Weighted clusters for the spin-1 bilinear-biquadratic model on the Cairo pentagonal lattice, J = (1, 0.3), b = −1

Spins 1 sit on the infinite Cairo pentagonal lattice (the dual of the tiling 3².4.3.4). Its 2D cell has six sites (A1, A2, B1 to B4), and B2(0,−1) is B2 shifted by (0,−1) cells. Each cell's ten bonds form two symmetry classes:
class 1, J₁ = 1: A1–B1, A1–B2(0,−1), A1–B3, A1–B4, A2–B1(1,0), A2–B2, A2–B3, A2–B4(1,1) (making a connected net)
class 2, J₂ = 0.3: B1–B2, B3–B4(1,0) (making dimers)
H = Σ J [Sᵢ·Sⱼ + b (Sᵢ·Sⱼ)²] counts each bond once, with b = −1 and ħ = 1. Bound the ground-state energy per site, e.

Bounds are rounded outwards (lower ones down, upper ones up). Unless stated otherwise, gaps and percentages come from the printed numbers.

Let c₁, c₂ be the means of ⟨S·S⟩ over each class and q₁, q₂ those of ⟨(S·S)²⟩ over each class. Then e = (4/3)c₁ + 0.1 c₂ − (4/3)q₁ − 0.1 q₂. One bond has S·S = −2, −1, 1 at total spin 0, 1, 2, with levels −6, −2, 0 in class 1; −1.8, −0.6, 0 in class 2. Term by term, e ≥ −(4/3) × 6 − (1/3) × 1.8 = −8.6000.

Any state bounds e from above. These repeat a unit along the given cell vectors, perhaps with commuting or disjoint gates on top, so that interval arithmetic can evaluate them on the infinite lattice.
optimized unit | repeated by | e ≤
six unentangled spins | (1,0) (0,1) | −4 + 10⁻⁶
one 10-site and one 8-site cluster | (1,1) (1,−2) | −4.5324
one 10-site and one 8-site cluster joined by four 3-site and two 2-site gates | (1,1) (1,−2) | −4.7136

For Anderson's cluster bound, spread one cell's total couplings, 8 for c₁, 0.6 for c₂, −8 for q₁ and −0.6 for q₂, over the matching terms in a cluster, to make an operator W. Averaged over its symmetry copies, ⟨W⟩ = 6e in the ground state, so e ≥ λ/6 for its lowest eigenvalue λ. The weights can be tuned, and other terms added with weights that cancel over equivalent places, since neither changes that average. These are six of 40 clusters tried with tuned weights, each the best trade-off of bound and simplicity in its size range, except V, picked as a weaker contrast:
I, B1 with its three neighbours: B1, B2, A1, A2(−1,0)
II, a class-1 bond with three of its five neighbours: A1, B1, B2, B3, B4
III, A1 with its four neighbours and two further sites: A1, B1, B2(0,−1), B3, B4, B1(0,−1), A2(−1,−1)
IV, a class-1 bond with its five neighbours and one further site: A1, B1, B2, B3, B4, A2(−1,0), B2(0,−1), A2
V, a class-2 bond with its four neighbours and two further sites: B1, B2, A1, A2, A1(0,1), A2(−1,0), B3, B4(0,1)
VI, a class-1 bond with its five neighbours and two further sites: A1, B1, B2, B3, B4, A2(−1,0), B2(0,−1), A2, B4(1,0)

The table has certified lower bounds on e, with the number of free weights in brackets. The gap is from a row's best bound to the best trial state's energy, relative to 2.8025, that state's depth below the infinite-temperature energy −86/45.
cluster | sites | bonds by class | equal weights | tuned weights | added pair terms | added four-site terms | gap | seconds
I | 4 | 2+1 | −6.0107 | none free | none free | none free | 46% | <0.1
II | 5 | 3+1 | −5.5618 | −5.5523 (4) | −5.1403 (8) | none free | 15% | 0.1
III | 7 | 6+1 | −5.1450 | −4.9441 (10) | −4.8117 (22) | −4.8086 (38) | 3.4% | 4
IV | 8 | 7+1 | −5.4119 | −4.9438 (12) | −4.8017 (34) | −4.7975 (81) | 3.0% | 17
V | 8 | 8+1 | −5.5180 | −5.5140 (2) | −5.5108 (4) | none free | 28% | 0.4
VI | 9 | 7+2 | −5.5338 | −4.9426 (14) | −4.7946 (48) | not run | 2.9% | 19
On VI, tuned weights close 72% of the gap from −5.5338 and added pair terms 18%. The 7 sites of III beat the 8 of V by 0.7022.

Number the sites of III from 1 to 7. Each row's terms share its weight evenly.
for | terms | equal weight | mean in a ground state of that W | tuned weight
c₁ | 1–2 | 4/3 | −1.208 | 0.79
c₁ | 1–3 | 4/3 | −1.218 | 2.07
c₁ | 1–4 | 4/3 | −1.208 | 0.71
c₁ | 1–5 | 4/3 | −1.032 | 2.26
c₁ | 5–7 | 4/3 | −0.917 | 0.73
c₁ | 6–7 | 4/3 | −1.741 | 1.44
c₂ | 3–6 | 0.6 | 0.396 | 0.6
q₁ | 1–2 | −4/3 | 2.463 | −1.98
q₁ | 1–3 | −4/3 | 2.490 | −1.58
q₁ | 1–4 | −4/3 | 2.463 | −2.03
q₁ | 1–5 | −4/3 | 2.249 | −1.74
q₁ | 5–7 | −4/3 | 2.282 | −0.76
q₁ | 6–7 | −4/3 | 3.508 | 0.09
q₂ | 3–6 | −0.6 | 1.228 | −0.6
Equal weights let q₁ be 2.249 on 1–5 but 3.508 on the equivalent 6–7. Tuning gives these two terms the weights −1.7 and 0.090, and both means become 2.415 in a mixture of the tuned W's lowest states. For total Sᶻ = 0, 1, 2, 3, 4, W's lowest levels are −29.6668, −29.6668, −29.6661, −29.6621, −27.1828, and no other sector goes below the least of them. With these rounded weights, interval Cholesky factorization proves W ≥ −29.6669, so e ≥ −4.9445. The table's −4.9441 comes from a separate certificate, with the weights tuned to seven decimals.

That optimum still tells apart operators that the lattice makes equivalent. Added terms equalize the sets (a) and (b) in turn, each the best of up to four tried, using eight of the twelve further free weights.
set | added terms | mean just before its turn | weight
(a) | S·S on 2–4 | 0.917 | 1.5
(a) | S·S on 2–5 | 0.815 | 0.7
(a) | S·S on 3–4 | 0.841 | 0.7
(a) | S·S on 3–5 | 0.686 | 0.5
(a) | S·S on 5–6 | 0.270 | −3.4
(b) | (S·S)² on 2–4 | 1.133 | 0.4
(b) | (S·S)² on 2–5 | 1.118 | 0.4
(b) | (S·S)² on 3–4 | 1.113 | 0.1
(b) | (S·S)² on 3–5 | 1.098 | 1.8
(b) | (S·S)² on 5–6 | 1.058 | −2.7
The 14 earlier weights are now 2.2, 1.7, 2.3, 2, −0.3, 0.1, 0.6, −1.6, −2, −1.6, −2.4, −0.5, 0.1, −0.6. With this rounding, W ≥ −28.8846, so e ≥ −4.8141, a gain of 0.1304. With unrounded weights, the two steps bring 89% and 11% of the gain. The table's −4.8117 comes from a separate certificate, with all 22 free weights tuned to seven decimals.

The best lower bound is the table's entry for VI with added pair terms, whose certificate isn't printed. So −4.7946 ≤ e ≤ −4.7136, which is 0.7136 to 0.7946 below the unentangled state's −4. Diagonalizing 12 sites with periods (1,1) (1,−1) gives an uncertified −4.7735.
uncertified mean | optimum of cluster VI | best trial state | difference × coefficient in e
c₁ | −1.1652 | −1.1491 | 0.0215
c₂ | 0.7639 | 0.7764 | 0.0013
q₁ | 2.4067 | 2.3660 | 0.0543
q₂ | 1.0837 | 1.0441 | 0.0040
The last column adds up to 0.0811, which differs from cluster VI's gap of 0.0810 owing to rounding.

Retuning cluster IV, without added terms, at other values of b gives these bounds, beside its uncertified means:
b | e ≥ | c₁ | c₂ | q₁ | q₂
−1.75 | −7.5288 | −1.03 | −0.70 | 2.44 | 2.23
−1.5 | −6.6612 | −1.06 | −0.61 | 2.44 | 2.11
−1.25 | −5.7991 | −1.09 | −0.52 | 2.43 | 1.99
−0.75 | −4.0974 | −1.15 | −0.37 | 2.39 | 1.74
−0.5 | −3.2635 | −1.18 | −0.36 | 2.36 | 1.61
0 | −1.6642 | −1.20 | −0.70 | 2.19 | 1.49
Used as a trial state at another b, the original ground state has energy e + ((4/3)q₁ + 0.1 q₂)(b + 1), which can't be below that row's bound. Since e ≤ −4.7136, b = 0 gives (4/3)q₁ + 0.1 q₂ ≥ (−1.6642 + 4.7136)/1 ≥ 3.049 and b = −1.75 gives (4/3)q₁ + 0.1 q₂ ≤ (−7.5288 + 4.7136)/(−0.75) ≤ 3.754.